H in a trap and in an electric field of 0.008, m = 2: a lower bound from the local energy, built term by term

An electron moves at distance r from a nucleus of charge 1 fixed at the origin. A harmonic trap of frequency 0.02 is centred on the origin. An electric field of 0.008 is parallel to z. E is the lowest level with angular momentum 2 about the z axis. In atomic units
  H = −∇²/2 + V, with V = −1/r + z/125 + r²/5000.
A large variational calculation gives E ≈ −0.0625833 (computed). The task is to prove a lower bound without a basis set.

The configurations are |z| ≤ r. The lowest state is unique and has no nodes beyond those that its symmetry forces, so it is χ times a function of r and z, where χ = (x + iy)². As ∇²χ = 0, ∇²(χf) = χΔf, where Δf = ∇²f + 2∇χ·∇f/χ. Then
  |∇r|² = 1, |∇z|² = 1, ∇r·∇z = z/r, Δr = 6/r, Δz = 0.

The local energy of φ = χ exp(−S) is
  W = Hφ/φ = V + ΔS/2 − |∇S|²/2.
For any state ψ of this form, integration by parts gives ⟨ψ|H − W|ψ⟩ = ∫|∇ψ − ψ∇φ/φ|²/2 ≥ 0, so E ≥ inf W (Barta's inequality). Here S must be finite inside the region. It may have cusps, but no kink across a surface, which would add a delta function to W. W is concave in the coefficients of S, so optimizing them is a convex problem with one constraint for each configuration, and only a few constraints are active. Adding a multiple of f to S changes W at the rate Δf/2 − ∇S·∇f. It can raise the best bound by at most its coefficient times the sum of these rates, weighted by the active constraints' Lagrange multipliers. Limits are for ε → 0⁺. Where W diverges, the constraint is that its leading coefficient is not negative, and the rates are those of that coefficient. The rates use the printed coefficients. Multipliers and optimized values are only computed. The multipliers add up to 1, apart from those where W diverges, and negligible ones are left out. “Proved” means that W ≥ the bound, with its denominators cleared, was verified rigorously for all configurations by Bernstein subdivision. Proved bounds are rounded down, and the gaps and their percentages come from the bounds and E as printed.

Start with S = αr + βz, for which
  W = (3α − 1)/r − α²/2 − β²/2 − αβz/r + z/125 + r²/5000.
With β = 0.19 and α = 0.4, E ≥ −0.093 is proved, which leaves a gap of 0.030 to the computed E.
At the optimum, the active constraints are:
  (1) r = 21, z = −21 (along −z): multiplier 0.75
  (2) r = 4.1, z = 4.1 (along +z): multiplier 0.25
Constraint (1) lies on r = ℓ, z = −ℓ for some ℓ, where
  W = (3α − 1)/ℓ − (α − β)²/2 − ℓ/125 + ℓ²/5000.

Each new term comes from a scan of simple ones, with constants sized from the variational wave function. Every candidate in turn is added, with all the coefficients roughly optimized, and one is picked by how much of the gap it closes, with a penalty for a long Δf. The other candidates shown are sampled afterwards, favouring those that gain, but leaving out any that beat it or nearly tie. Pairs of the candidates shown are tried too, though some may be skipped. A pair is kept only if it looks clearly better than those tried that include the term picked and have no tiny coefficient. The search also tries dropping a term that it added earlier, or changing any constant in it. These tries are reported only when they are adopted.

Round 1. About 35 candidates are tried for a term γf, including these:
  f = z²/(300 + r²), Δf = 2/(300 + r²) − 22z²/(300 + r²)² + 8r²z²/(300 + r²)³.
  f = z², Δf = 2.
  f = z³/(20 + r)³, Δf = 6z/(20 + r)³ − 36z³/(r(20 + r)⁴) + 12z³/(20 + r)⁵.
  f = r², Δf = 14.
With all the coefficients optimized again:
  f | rates at (1), (2) | weighted sum | best γ | bound
  z²/(300 + r²) | −0.010, −0.013 | −0.011 | −2.8 | −0.0683
  z² | −7.8, −3.8 | −6.8 | −0.0043 | −0.0722
  z³/(20 + r)³ | 0.0034, −0.0017 | 0.0021 | 14 | −0.0746
  r² | −1.8, 2.2 | −0.8 | no gain (meaning under about 1% of what is left to gain)
Keep z²/(300 + r²), so that S = αr + βz + γz²/(300 + r²).
With γ = −3, β = 0.17 and α = 0.37, E ≥ −0.0685 is proved, which leaves a gap of 0.0059.
At the optimum, the active constraints are:
  (1) r = 16.8, z = −12.4 (at 138° to +z): multiplier 0.98
  (2) r = 2.4, z = 2.4 (along +z): multiplier 0.02
Constraint (2) lies on r = ℓ, z = ℓ for some ℓ, where
  W = (3α − 1)/ℓ + ℓ/125 + ℓ²/5000 + γ/(300 + ℓ²) − 11γℓ²/(300 + ℓ²)² + 4γℓ⁴/(300 + ℓ²)³ − (α + β + 2γℓ/(300 + ℓ²) − 2γℓ³/(300 + ℓ²)²)²/2.

Round 2. About 35 candidates are tried for a term δf, including these:
  f = ln(10 + r + z), Δf = 6/(r(10 + r + z)) − 2/(10 + r + z)² − 2z/(r(10 + r + z)²).
  f = z³/(5 + r), Δf = 6z/(5 + r) − 12z³/(r(5 + r)²) + 2z³/(5 + r)³.
  f = z³/(5 + r)³, Δf = 6z/(5 + r)³ − 36z³/(r(5 + r)⁴) + 12z³/(5 + r)⁵.
  f = z³/r², Δf = 6z/r² − 18z³/r⁴.
  f = r².
  f = ln(300 + r² − z²), Δf = 12/(300 + r² − z²) − 4r²/(300 + r² − z²)² + 4z²/(300 + r² − z²)².
With all the coefficients optimized again:
  f | rates at (1), (2) | weighted sum | best δ | bound
  ln(10 + r + z) | −0.0018, 0.0086 | −0.0016 | −0.71 | −0.0680
  z³/(5 + r) | −1.1, −0.65 | −1.1 | −0.00015 | −0.0682
  z³/(5 + r)³ | −0.0014, −0.027 | −0.0019 | −0.91 | −0.0679
  z³/r² | −0.059, −3.0 | −0.12 | −0.0065 | −0.0681
  r² | 0.42, 4.6 | 0.50 | 0.00062 | −0.0681
  ln(300 + r² − z²) | −0.0022, 0.02 | −0.0018 | −0.047 | −0.0682
Keep z³/(5 + r)³, so that S = αr + βz + γz²/(300 + r²) + δz³/(5 + r)³.
With δ = −0.9, γ = −5, β = 0.114 and α = 0.36, E ≥ −0.068 is proved, which leaves a gap of 0.0054.
At the optimum, the active constraints are:
  (1) r = 11, z = −5 (at 117° to +z): multiplier 0.72
  (2) r = 23, z = −23 (along −z): multiplier 0.28

Round 3. About 35 candidates are tried for a term ηf, including these:
  f = z²/(100 + r²), Δf = 2/(100 + r²) − 22z²/(100 + r²)² + 8r²z²/(100 + r²)³.
  f = ln(300 + r² − z²).
  f = z²/(50 + r), Δf = 2/(50 + r) − 10z²/(r(50 + r)²) + 2z²/(50 + r)³.
  f = ln(100 + r² − z²), Δf = 12/(100 + r² − z²) − 4r²/(100 + r² − z²)² + 4z²/(100 + r² − z²)².
  f = z².
  f = z³/r, Δf = 6z/r − 10z³/r³.
With all the coefficients optimized again:
  f | rates at (1), (2) | weighted sum | best η | bound
  z²/(100 + r²) | 0.00525, −0.0104 | 0.00087 | 1.0 | −0.0672
  ln(300 + r² − z²) | −0.0024, 0.02 | 0.0039 | 0.30 | −0.0673
  z²/(50 + r) | 0.023, −0.090 | −0.0086 | −0.058 | −0.0676
  ln(100 + r² − z²) | −0.0074, 0.06 | 0.011 | 0.085 | −0.0676
  z² | 1.5, −6.2 | −0.66 | −0.00063 | −0.0676
  z³/r | −1.5, 9.2 | 1.5 | 0.00041 | −0.0674
Keep z²/(100 + r²), so that S = αr + βz + γz²/(300 + r²) + δz³/(5 + r)³ + ηz²/(100 + r²).
With η = 1, δ = −1.2, γ = −6, β = 0.16 and α = 0.38, E ≥ −0.0674 is proved, which leaves a gap of 0.0048.
At the optimum, the active constraints are:
  (1) r = 14.5, z = −9.1 (at 129° to +z): multiplier 0.79
  (2) r = 21, z = −21 (along −z): multiplier 0.18
  (3) r = 9, z = −9 (along −z): multiplier 0.03

Round 4. About 35 candidates are tried for a term ζf, including these:
  f = ln(2 + r + z), Δf = 6/(r(2 + r + z)) − 2/(2 + r + z)² − 2z/(r(2 + r + z)²).
  f = ln(100 + r²), Δf = 14/(100 + r²) − 4r²/(100 + r²)².
  f = z³/(50 + r)², Δf = 6z/(50 + r)² − 24z³/(r(50 + r)³) + 6z³/(50 + r)⁴.
  f = z³/(50 + r)³, Δf = 6z/(50 + r)³ − 36z³/(r(50 + r)⁴) + 12z³/(50 + r)⁵.
  f = z²/(1000 + r²), Δf = 2/(1000 + r²) − 22z²/(1000 + r²)² + 8r²z²/(1000 + r²)³.
  f = r²/(50 + r), Δf = 14/(50 + r) − 10r/(50 + r)² + 2r²/(50 + r)³.
  f = z²/(50 + r).
With all the coefficients optimized again:
  f | rates at (1), (2), (3) | weighted sum | best ζ | bound
  ln(2 + r + z) | −0.012, 0.071, 0.17 | 0.0084 | 0.029 | −0.0671
  ln(100 + r²) | −0.0023, 0.0011, 0.025 | −0.00087 | −2.0 | −0.0659
  z³/(50 + r)² | −0.0074, 0.025, 0.0024 | −0.0013 | −0.13 | −0.0671
  z³/(50 + r)³ | −0.000108, 0.000402, 0.0000727 | −0.000011 | −10 | −0.0671
  z²/(1000 + r²) | 0.00104, −0.00369, −0.00120 | 0.00012 | 3.9 | −0.0669
  r²/(50 + r) | 0.0045, 0.022, 0.081 | 0.0099 | 0.11 | −0.0666
  z²/(50 + r) | 0.022, −0.063, −0.021 | 0.0054 | 0.12 | −0.0668
Keep ln(100 + r²), so that S = αr + βz + γz²/(300 + r²) + δz³/(5 + r)³ + ηz²/(100 + r²) + ζ ln(100 + r²).
With ζ = −2, η = 1.7, δ = −0.4, γ = −6.1, β = 0.16 and α = 0.576, E ≥ −0.066 is proved, which leaves a gap of 0.0034.
At the optimum, the active constraints are:
  (1) r = 18.8, z = −14.6 (at 141° to +z): multiplier 0.57
  (2) r = 10.7, z = −5.9 (at 123° to +z): multiplier 0.27
  (3) r = 6, z = 1 (at 80° to +z): multiplier 0.11
  (4) r = 9, z = −9 (along −z): multiplier 0.05

Round 5. About 30 candidates are tried for a term κf, including these:
  f = ln(100 + r − z), Δf = 6/(r(100 + r − z)) − 2/(100 + r − z)² + 2z/(r(100 + r − z)²).
  f = r²/(50 + r).
  f = ln(10 + r + z).
  f = z³/r².
  f = z³/r.
  f = ln(2 + r + z).
The rates are left out, because not all their weighted sums are reliable.
With all the coefficients optimized again:
  f | best κ | bound
  ln(100 + r − z) | −8.1 | −0.0658
  r²/(50 + r) | 0.11 | −0.0657
  ln(10 + r + z) | −0.82 | −0.0653
  z³/r² | −0.018 | −0.0658
  z³/r | −0.00030 | −0.0657
  ln(2 + r + z) | −0.040 | −0.0658
Keep ln(10 + r + z), so that S = αr + βz + γz²/(300 + r²) + δz³/(5 + r)³ + ηz²/(100 + r²) + ζ ln(100 + r²) + κ ln(10 + r + z).
With κ = −0.8, ζ = −2, η = 1.4, δ = −0.1, γ = −5.5, β = 0.22 and α = 0.626, E ≥ −0.0654 is proved, which leaves a gap of 0.0028.

In all, S = 0.626r + 0.22z − 5.5z²/(300 + r²) − 0.1z³/(5 + r)³ + 1.4z²/(100 + r²) − 2 ln(100 + r²) − 0.8 ln(10 + r + z)
gives E ≥ −0.0654. The gap is 9.3% of the first one. Optimized, all the terms give −0.0653, and leaving out one that was added earlier would give:
  without z²/(300 + r²): −0.0701
  without z³/(5 + r)³: −0.0653
  without z²/(100 + r²): −0.0672
  without ln(100 + r²): −0.0672